Casimir bounds for spins 1 on a 10-site fragment of the face-centred cubic lattice

All 10 sites have spin s = 1. H = Σ J Sᵢ·Sⱼ over 21 bonds:
J = 1 on 1–2, 1–3, 1–4, 1–5, 1–6, 2–4, 2–6, 2–7, 3–5, 3–6, 3–8, 4–6, 4–9, 5–6, 5–10, 6–7, 6–8, 6–9, 6–10, 7–9, 8–10
Bound E₀, the lowest of its 59,049 energies, by splitting H into solvable pieces.

Bounds are rounded outwards (lower ones down, upper ones up). Gaps, the slack and its shares come from the printed numbers.

If H is a sum of pieces, E₀ is at least the sum of their lowest eigenvalues. S(A) sums the spins on the sites A, so S(A)² = Σ s(s+1) + 2Σ Sᵢ·Sⱼ. Two such spins of sizes a and b, coupled to c (written a ⊗ b → c), have S(A)·S(B) = [c(c+1) − a(a+1) − b(b+1)]/2. Images are under the 8 symmetries generated by (3 5)(8 10) and (2 3)(4 5)(7 8)(9 10).

Minimizing each bond, E₀ ≥ −21×1×(1 + 1) = −42. That would need S₆·S(1…5,7,8,9,10) = −9×2 = −18, below its minimum −10.

A star is a site with some of its neighbours. A linear program shares the couplings among stars:
  0.5 S₆·S(1…5,7,8,9,10) ≥ −0.5×1×(9 + 1) = −5
  0.5 S₁·S(2…6) ≥ −0.5×1×(5 + 1) = −3
  0.5 S₂·S(1,4,6,7) ≥ −0.5×1×(4 + 1) = −2.5; likewise S₃·S(1,5,6,8), S₄·S(1,2,6,9) and S₅·S(1,3,6,10)
  0.5 S₇·S(2,6,9) ≥ −0.5×1×(3 + 1) = −2; likewise S₈·S(3,6,10), S₉·S(4,6,7) and S₁₀·S(5,6,8)
Pairs in several pieces get their full J: 2×0.5 = 1 on 1–2, 1–6, 2–4, 2–6, 2–7, 6–7, 7–9 (and pairs equivalent by symmetry). So E₀ ≥ −5 − 3 − 4×2.5 − 4×2 = −26. No weights do better: ⟨Sᵢ·Sⱼ⟩ = −1 on 1–2, 1–3, 1–4, 1–5, 2–6, 2–7, 3–6, 3–8, 4–6, 4–9, 5–6, 5–10, 6–7, 6–8, 6–9, 6–10; −2 on 1–6, 2–4, 3–5, 7–9, 8–10 obeys all such inequalities at this energy. But it makes S(1,2,4,6)² = 8 + 2×(−4×1 − 2×2) = −8, below its minimum 0.

Adding triangles and tetrahedra:
  0.25 S(1,2,4,6)² ≥ 0; likewise S(1,3,5,6)²
  0.5 S₇·S(2,6,9) ≥ −0.5×1×(3 + 1) = −2; likewise S₈·S(3,6,10), S₉·S(4,6,7) and S₁₀·S(5,6,8)
  0.25 S(1,2,4)² ≥ 0; likewise S(1,3,5)²
  0.25 S(2,6,7)² ≥ 0; likewise S(3,6,8)², S(4,6,9)² and S(5,6,10)²
Pairs in several pieces get their full J: 2×0.5 = 1 on 1–2, 1–6, 2–4, 2–6, 2–7, 6–7, 7–9 (and pairs equivalent by symmetry). Subtract the squares' s(s+1) terms, 6.5×2 = 13. So E₀ ≥ −4×2 − 13 = −21. Bicliques such as S(1,6)·S(2,3,4,5) gain nothing.

S(A)², S(B)² and S(A)·S(B) commute, so mixed pieces are solvable too, bonded or not:
  S₆·S(1…5,7,8,9,10) + (5/18) S(1…5,7,8,9,10)² is least at 1 ⊗ 1 → 0: (−2) + (5/18)×2 = −13/9
  −(5/9) S(2,4,7,9)·S(3,5,8,10) + (2/9) S(2,4,7,9)² + (2/9) S(3,5,8,10)² is least at 4 ⊗ 4 → 8: −(5/9)×16 + (2/9)×20 + (2/9)×20 = 0
  −(5/9) S₇·S(1,4) + (2/9) S(1,4)² is least at 1 ⊗ 1 → 2: −(5/9)×1 + (2/9)×2 = −1/9 [4 images]
  −(4/9) S₂·S₉ ≥ −(4/9)×1×1 = −4/9; likewise S₃·S₁₀, S₄·S₇ and S₅·S₈
Pairs in several pieces get their full J: 5/9 + 4/9 = 1 on 1–2, 2–4, 2–7, 7–9; 5/9 − 5/9 = 0 on 1–7, 2–3, 2–8, 7–8; 5/9 + 4/9 − 4/9 − 5/9 = 0 on 2–9 (and pairs equivalent by symmetry). Subtract the squares' s(s+1) terms, (109/18)×2 = 109/9. So E₀ ≥ −13/9 − 4×1/9 − 4×4/9 − 109/9 = −142/9.

Any state's mean energy bounds E₀ from above. A collinear state with 4…8 down frustrates 1–2, 1–3, 4–6, 5–6, 6–7, 6–8 and gives −15×1 + 6×1 = −9. In a coupled state Sᵢ acts as gᵢS(A) (projection theorem), with g = 1 at first. Joining A to B adds the energy K times the product S(A)·S(B), where K = Σ J gᵢgⱼ over the bonds between them:
  Align S(2,9) to 2: g = 1/2.
  Align S(3,10) to 2: g = 1/2.
  Align S(4,7) to 2: g = 1/2.
  Align S(5,8) to 2: g = 1/2.
  S(2,9) with S(4,7), 2 ⊗ 2 → 0: product (0 − 6 − 6)/2 = −6, K = 4×1×(1/2)×(1/2) = 1, energy −6.
  S₁ with S₆, 1 ⊗ 1 → 0: product (0 − 2 − 2)/2 = −2, K = 1, energy −2.
  S(3,10) with S(5,8), 2 ⊗ 2 → 0: product (0 − 6 − 6)/2 = −6, K = 4×1×(1/2)×(1/2) = 1, energy −6.
So E₀ ≤ −2×6 − 2 = −14, with S = 0.

method | certified E₀ | relative gap to −14.564
21 bonds | ≥ −42.000 | 188%
+ 588 stars | ≥ −26.000 | 79%
+ 16 triangles and tetrahedra | ≥ −21.000 | 44%
+ 37 bicliques | ≥ −21.000 | 44%
10 pieces as above | ≥ −15.778 | 8.3%
best mixed pieces found (0.3 s) | ≥ −15.591 | 7.1%
SDP, ⟨O†O⟩ ≥ 0 for O linear in the spins (12 moments, <0.1 s) | ≥ −19.501 | 34%
SDP, O quadratic (197 moments, 0.2 s) | ≥ −14.887 | 2.2%
collinear | ≤ −9.000 | 38%
coupled | ≤ −14.000 | 3.9%
matrix-product state (25 multiplets kept, S = 0, 0.6 s) | ≤ −14.564 | 0

Uncertified ⟨Sᵢ·Sⱼ⟩, averaged over images, in the matrix-product state (coupled state in brackets): −0.325 (0.000) on 1–2, −1.738 (−2.000) on 1–6, −1.287 (−1.500) on 2–4, 0.256 (0.000) on 2–6, −1.528 (−1.500) on 2–7, −0.322 (0.000) on 6–7, −1.291 (−1.500) on 7–9. The last split's slack, −14.564 + 15.778 = 1.214, divides among its pieces by how far their means in that state (from unrounded correlations) exceed their minima:
piece | mean | minimum | share with images
−(5/9) S₇·S(1,4) + (2/9) S(1,4)² | 0.11 | −1/9 | 73%
−(4/9) S₂·S₉ | −0.392 | −4/9 | 17%
−(5/9) S(2,4,7,9)·S(3,5,8,10) + (2/9) S(2,4,7,9)² + (2/9) S(3,5,8,10)² | 0.12 | 0 | 10%
S₆·S(1…5,7,8,9,10) + (5/18) S(1…5,7,8,9,10)² | −13/9 | −13/9 | 0%